Weighted clusters for the spin-1 bilinear-biquadratic model on the doubled CdSO₄ net, J = (1, 1, 1), b = 1.5

Spins 1 sit on the infinite doubled CdSO₄ net (two copies, or layers, joined site by site). Its 3D cell has four sites (A1 to A4), and A1(1,0,0) is A1 shifted by (1,0,0) cells. Each cell's ten bonds form three symmetry classes:
class 1, J₁ = 1: A1–A1(1,0,0), A2–A2(0,1,0), A3–A3(0,1,0), A4–A4(1,0,0) (in a layer, making chains)
class 2, J₂ = 1: A1–A2, A1–A2(0,0,1), A3–A4, A3–A4(0,0,−1) (in a layer, making chains)
class 3, J₃ = 1: A1–A4, A2–A3 (rungs, making dimers)
H = Σ J [Sᵢ·Sⱼ + b (Sᵢ·Sⱼ)²] counts each bond once, with b = 1.5 and ħ = 1. Bound the ground-state energy per site, e.

Bounds are rounded outwards (lower ones down, upper ones up), and a tiny safety margin can shift even round values. Gaps and percentages come from the printed numbers.

Let c₁, c₂, c₃ be the means of ⟨S·S⟩ over each class and q₁, q₂, q₃ those of ⟨(S·S)²⟩ over each class. Then e = c₁ + c₂ + 0.5 c₃ + 1.5 q₁ + 1.5 q₂ + 0.75 q₃. One bond has S·S = −2, −1, 1 at total spin 0, 1, 2, with levels 4, 0.5, 2.5. Term by term, e ≥ (5/2) × 0.5 = 1.2500.

Any state bounds e from above. These repeat a unit along the given cell vectors, perhaps with commuting or disjoint gates on top, so that interval arithmetic can evaluate them on the infinite lattice.
optimized unit | repeated by | e ≤
eight unentangled spins | (1,1,0) (1,−1,0) (0,0,1) | 3.75 + 10⁻⁶
two 10-site clusters | (2,−1,0) (1,2,0) (0,0,1) | 3.4416
two 10-site clusters joined by four 3-site and four 2-site gates | (2,−1,0) (1,2,0) (0,0,1) | 3.3614

For Anderson's cluster bound, spread one cell's total couplings, 4 for c₁, 4 for c₂, 2 for c₃, 6 for q₁, 6 for q₂ and 3 for q₃, over the matching terms in a cluster, to make an operator W. Averaged over its symmetry copies, ⟨W⟩ = 4e in the ground state, so e ≥ λ/4 for its lowest eigenvalue λ. The weights can be tuned, and other terms added with weights that cancel over equivalent places, since neither changes that average. These are five of 30 clusters tried with tuned weights, each the best trade-off of bound and simplicity in its size range, except IV, picked as a weaker contrast:
I, A1 with its five neighbours: A1, A4, A1(1,0,0), A1(−1,0,0), A2, A2(0,0,1)
II, A1 with its five neighbours and one further site: A1, A1(−1,0,0), A1(1,0,0), A2, A2(0,0,1), A4, A4(−1,0,0)
III, A1 with its five neighbours and two further sites: A1, A4, A1(1,0,0), A1(−1,0,0), A2, A2(0,0,1), A1(2,0,0), A1(−2,0,0)
IV, a square with four of its twelve neighbours: A1, A2, A3, A4, A1(−1,0,0), A4(−1,0,0), A1(1,0,0), A4(1,0,0)
V, a class-3 bond with its eight neighbours: A1, A4, A1(1,0,0), A1(−1,0,0), A4(1,0,0), A4(−1,0,0), A2, A3, A2(0,0,1), A3(0,0,1)

The table has certified lower bounds on e, with the number of free weights in brackets. The gap is from a row's best bound to the best trial state's energy, relative to 1.6386, that state's depth below the infinite-temperature energy 5.
cluster | sites | bonds by class | equal weights | tuned weights | added pair terms | added four-site terms | gap | seconds
I | 6 | 2+2+1 | 2.7779 | none free | none free | none free | 36% | <0.1
II | 7 | 3+2+2 | 2.4636 | 2.7781 (6) | 2.7933 (12) | 2.7934 (22) | 35% | 0.8
III | 8 | 4+2+1 | 2.4077 | 2.7779 (2) | 2.7865 (4) | none free | 35% | 0.6
IV | 8 | 4+2+4 | 2.2935 | 2.4459 (4) | none free | none free | 56% | 0.5
V | 10 | 4+4+5 | 2.6327 | 2.8360 (4) | none free | not run | 32% | 3
On V, tuned weights close 28% of the gap from 2.6327 and added pair terms none. The 7 sites of II beat the 8 of IV by 0.3475.

Number the sites of V from 1 to 10. Each row's terms share its weight evenly.
for | terms | equal weight | mean in a ground state of that W | tuned weight
c₁ | 1–3, 1–4, 2–5, 2–6 | 4 | −0.502 | 4
c₂ | 1–7, 1–9, 2–8, 2–10 | 4 | −0.502 | 4
c₃ | 1–2 | 0.4 | −0.003 | 1.7
c₃ | 3–5, 4–6 | 0.8 | −0.723 | 0.2
c₃ | 7–8, 9–10 | 0.8 | −0.723 | 0.1
q₁ | 1–3, 1–4, 2–5, 2–6 | 6 | 1.032 | 6
q₂ | 1–7, 1–9, 2–8, 2–10 | 6 | 1.032 | 6
q₃ | 1–2 | 0.6 | 1.398 | 2.4
q₃ | 3–5, 4–6 | 1.2 | 1.032 | 0.3
q₃ | 7–8, 9–10 | 1.2 | 1.032 | 0.3
Equal weights let c₃ be −0.723 on 7–8 but −0.003 on the equivalent 1–2. Tuning gives these two terms the weights 0.050 and 1.7, and both means become −0.244 in a mixture of the tuned W's lowest states. For total Sᶻ = 0, 1, 2, 3, 4, W's lowest levels are 11.3418, 11.4607, 11.4807, 11.6330, 11.8275, and no other sector goes below the least of them. With these rounded weights, interval Cholesky factorization proves W ≥ 11.3417, so e ≥ 2.8354. The table's 2.8360 comes from a separate certificate, with the weights tuned to seven decimals.

The best lower bound is the table's entry for V with tuned weights, whose certificate isn't printed. So 2.8360 ≤ e ≤ 3.3614, which is 0.3886 to 0.9140 below the unentangled state's 3.75. Diagonalizing 12 sites with periods (2,1,0) (1,−1,0) (0,1,1) gives an uncertified 2.9747.
uncertified mean | optimum of cluster V | best trial state | difference × coefficient in e
c₁ | −0.4647 | −0.3452 | 0.1195
c₂ | −0.4647 | −0.1444 | 0.3203
c₃ | −0.2440 | −0.2216 | 0.0112
q₁ | 1.0184 | 1.0424 | 0.0360
q₂ | 1.0184 | 1.0559 | 0.0563
q₃ | 1.1096 | 1.0856 | −0.0180
The last column adds up to 0.5253, which differs from cluster V's gap of 0.5254 owing to rounding.

Retuning cluster II, without added terms, at other values of b gives these bounds, beside some of its uncertified means:
b | e ≥ | q₁ | q₂ | q₃
0 | −3.0001 | 2.22 | 2.22 | 2.22
0.5 | −0.3207 | 2.03 | 2.03 | 2.04
1 | 1.4999 | 1.13 | 1.11 | 1.12
2 | 4.0426 | 1.01 | 1.00 | 1.01
2.5 | 5.3014 | 1.01 | 1.00 | 1.01
3.5 | 7.8115 | 1.00 | 1.00 | 1.00
Used as a trial state at another b, the original ground state has energy e + (q₁ + q₂ + 0.5 q₃)(b − 1.5), which can't be below that row's bound. Since e ≤ 3.3614, b = 0.5 gives q₁ + q₂ + 0.5 q₃ ≤ (−0.3207 − 3.3614)/(−1) ≤ 3.683.